Cutting circumanthracene into fragments: lower bounds in the Hubbard model

The molecule is C₄₀H₁₆, with the SMILES c1cc2ccc3cc4cc5ccc6ccc7ccc8cc9cc%10ccc1c1c2c3c2c4c3c5c6c7c8c3c9c2c%101. Its 40 carbons, numbered in that order, have one π orbital each, and the 52 bonds are 1–2–…–40, 1–26, 3–28, 6–29, 8–31, 10–33, 13–34, 16–35, 19–36, 21–38, 23–40, 27–40, 30–39 and 32–37. The Hamiltonian is H = −t Σ hᵢⱼ + U Σ nᵢ↑nᵢ↓, where hᵢⱼ = Σσ (c†ᵢσ cⱼσ + h.c.) hops along a bond. Here t = 1 and U = 4, so energies are in units of t.

We bound E₀, the lowest energy of this finite lattice model with 40 π electrons, using interacting pieces of at most six atoms.

Bounds are rounded outwards (lower ones down, upper ones up), unless marked “about”. Gaps and percentages come from the printed numbers.

From above, the best determinant found, which breaks spin symmetry with |n↑ − n↓| up to 0.78, gives −23.683 and a matrix-product state of bond dimension 300 gives E₀ ≤ −27.655, with a hopping energy of −47.3. For a lower bound, put xᵢ = nᵢ − 1 and qᵢ = xᵢ²/2. Since Σxᵢ = 0, the on-site terms equal 4Σqᵢ. If H is cut into pieces, E₀ is at least the sum of their lowest eigenvalues, each taken over all electron numbers N and spins S (Anderson's bound).

Start with the stars (an atom and its neighbours). Each term is shared equally among those of the 40 pieces that contain it. Like pieces share a row.

piece | how many | N, S | energy ≥
−(1/2)(h₁₂ + h₂₃) + (4/3)(q₁ + q₂) + q₃ | 12 | 3, 1/2 | −0.8247
−(1/2)(h₁,₂₆ + h₂₅,₂₆ + h₂₆,₂₇) + (4/3)(q₁ + q₂₅) + q₂₆ + q₂₇ | 10 | 4, 1 | −1.1152
−(1/2)(h₃,₂₈ + h₂₇,₂₈ + h₂₈,₂₉) + q₃ + q₂₇ + q₂₈ + q₂₉ | 14 | 4, 1 | −1.1701
−(1/2)(h₆₇ + h₇₈) + q₆ + q₈ + (4/3)q₇ | 4 | 3, 1/2 | −0.8558

So E₀ ≥ −12×0.8247 − 10×1.1152 − 14×1.1701 − 4×0.8558 = −40.8530. The pieces' ground states disagree: ⟨h₁,₂₆⟩ is 1.02 in {1, 25, 26, 27} but 1.32 in {1, 2, 26} (the symmetry-averaged trial state has 0.89), and ⟨q₂₇⟩ is 0.089 in {3, 27, 28, 29} but 0.187 in {26, 27, 28, 40} (the trial state has 0.136). Moving a little of a term to the piece where it contributes the higher energy raises the sum.

The next table tunes the shares, then adds a free-electron piece that spans the whole graph (its minimum is −Σ|one-electron levels|), and then lets overlapping pieces trade terms Sᵢ·Sⱼ, xᵢxⱼ and longer hops that cancel in the sum.

pieces | how many | atoms in each | equal | tuned | free piece | trades | gap/hopping energy | seconds
bonds | 52 | 2 | −71.57 | −71.43 | −50.45 | −50.45 | 48% | 3.2
stars | 40 | 3–4 | −40.86 | −35.08 | −35.08 | −34.92 | 15% | 5.1
connected triples | 88 | 3 | −47.34 | −43.57 | −41.27 | −41.23 | 29% | 11
hexagons | 13 | 6 | −38.48 | −38.11 | −37.50 | −37.39 | 21% | 15
connected sets of four | 174 | 4 | −46.49 | −34.81 | −34.81 | −33.89 | 13% | 72
bonds with all their neighbours | 52 | 4–6 | −39.88 | −33.50 | −33.50 | −32.03 | 9.2% | 100

For the bonds with all their neighbours, the three steps remove 52%, 0% and 12% of the equal shares' gap. The stars end above the hexagons, although the latter have up to six atoms. Without the free piece, the tuned bonds do worse than simply dropping U, which gives about −58.38.

Here is a whole certificate on the stars, with the shares from the column “tuned” rounded. Copies are images under the symmetries of H. A piece's slack is its mean in the symmetry-averaged trial state less its bound.

piece | copies | N, S | energy ≥ | slack
−0.5h₁₂ − 0.4h₂₃ + 0.7q₁ + 3q₂ − 0.1q₃ | 4 | 3, 1/2 | −0.651 | 0.108
−0.6(h₁,₂₆ + h₂₅,₂₆) − 0.5h₂₆,₂₇ + 0.3(q₁ + q₂₅) + 4.2q₂₆ − 0.1q₂₇ | 4 | 3, 1/2 or 5, 1/2 | −1.127 | 0.237
−0.4h₃₄ − 0.5h₄₅ − 0.1q₃ + 3q₄ + 0.8q₅ | 4 | 3, 1/2 | −0.641 | 0.098
−0.5(h₃,₂₈ + h₂₇,₂₈ + h₂₈,₂₉) + 0.1(q₂₇ + q₂₉) + 3.9q₂₈ | 4 | 4, 1 | −0.989 | 0.223
−0.5h₄₅ − 0.4h₅₆ + 0.7q₄ + 3.1q₅ − 0.1q₆ | 4 | 3, 1/2 | −0.640 | 0.123
−0.6(h₅₆ + h₆,₂₉) − 0.9h₆₇ + 0.1q₅ + 4.1q₆ + 1.7q₇ − 0.1q₂₉ | 4 | 3, 1/2 or 5, 1/2 | −1.440 | 0.279
−0.1(h₆₇ + h₇₈) + q₇ | 4 | tie, 2 to 4 electrons | −0.128 | 0.048
−0.4h₆,₂₉ − 0.5(h₂₈,₂₉ + h₂₉,₃₀) + 0.1(q₂₈ + q₃₀) + 3.9q₂₉ | 4 | 4, 1 | −0.895 | 0.241
−0.9(h₇₈ + h₈₉) − 0.6h₈,₃₁ + 1.3(q₇ + q₉) + 4q₈ − 0.1q₃₁ | 2 | 4, 1 | −1.684 | 0.362
−0.4h₈,₃₁ − 0.5(h₃₀,₃₁ + h₃₁,₃₂) + 0.1(q₃₀ + q₃₂) + 3.7q₃₁ | 2 | 4, 1 | −0.919 | 0.217
−0.5(h₂₉,₃₀ + h₃₀,₃₁ + h₃₀,₃₉) + 0.1q₂₉ + 3.8q₃₀ + 0.2q₃₁ | 4 | 4, 1 | −0.991 | 0.242

So E₀ ≥ −4×0.651 − 4×1.127 − 4×0.641 − 4×0.989 − 4×0.640 − 4×1.440 − 4×0.128 − 4×0.895 − 2×1.684 − 2×0.919 − 4×0.991 = −35.214. The slacks of all copies add up to 7.554, which is this certificate's gap up to rounding, and 15% of that lies in the piece on {5, 6, 7, 29} and its images. The best entry in the table of all the cuts gives −32.03 ≤ E₀ ≤ −27.655.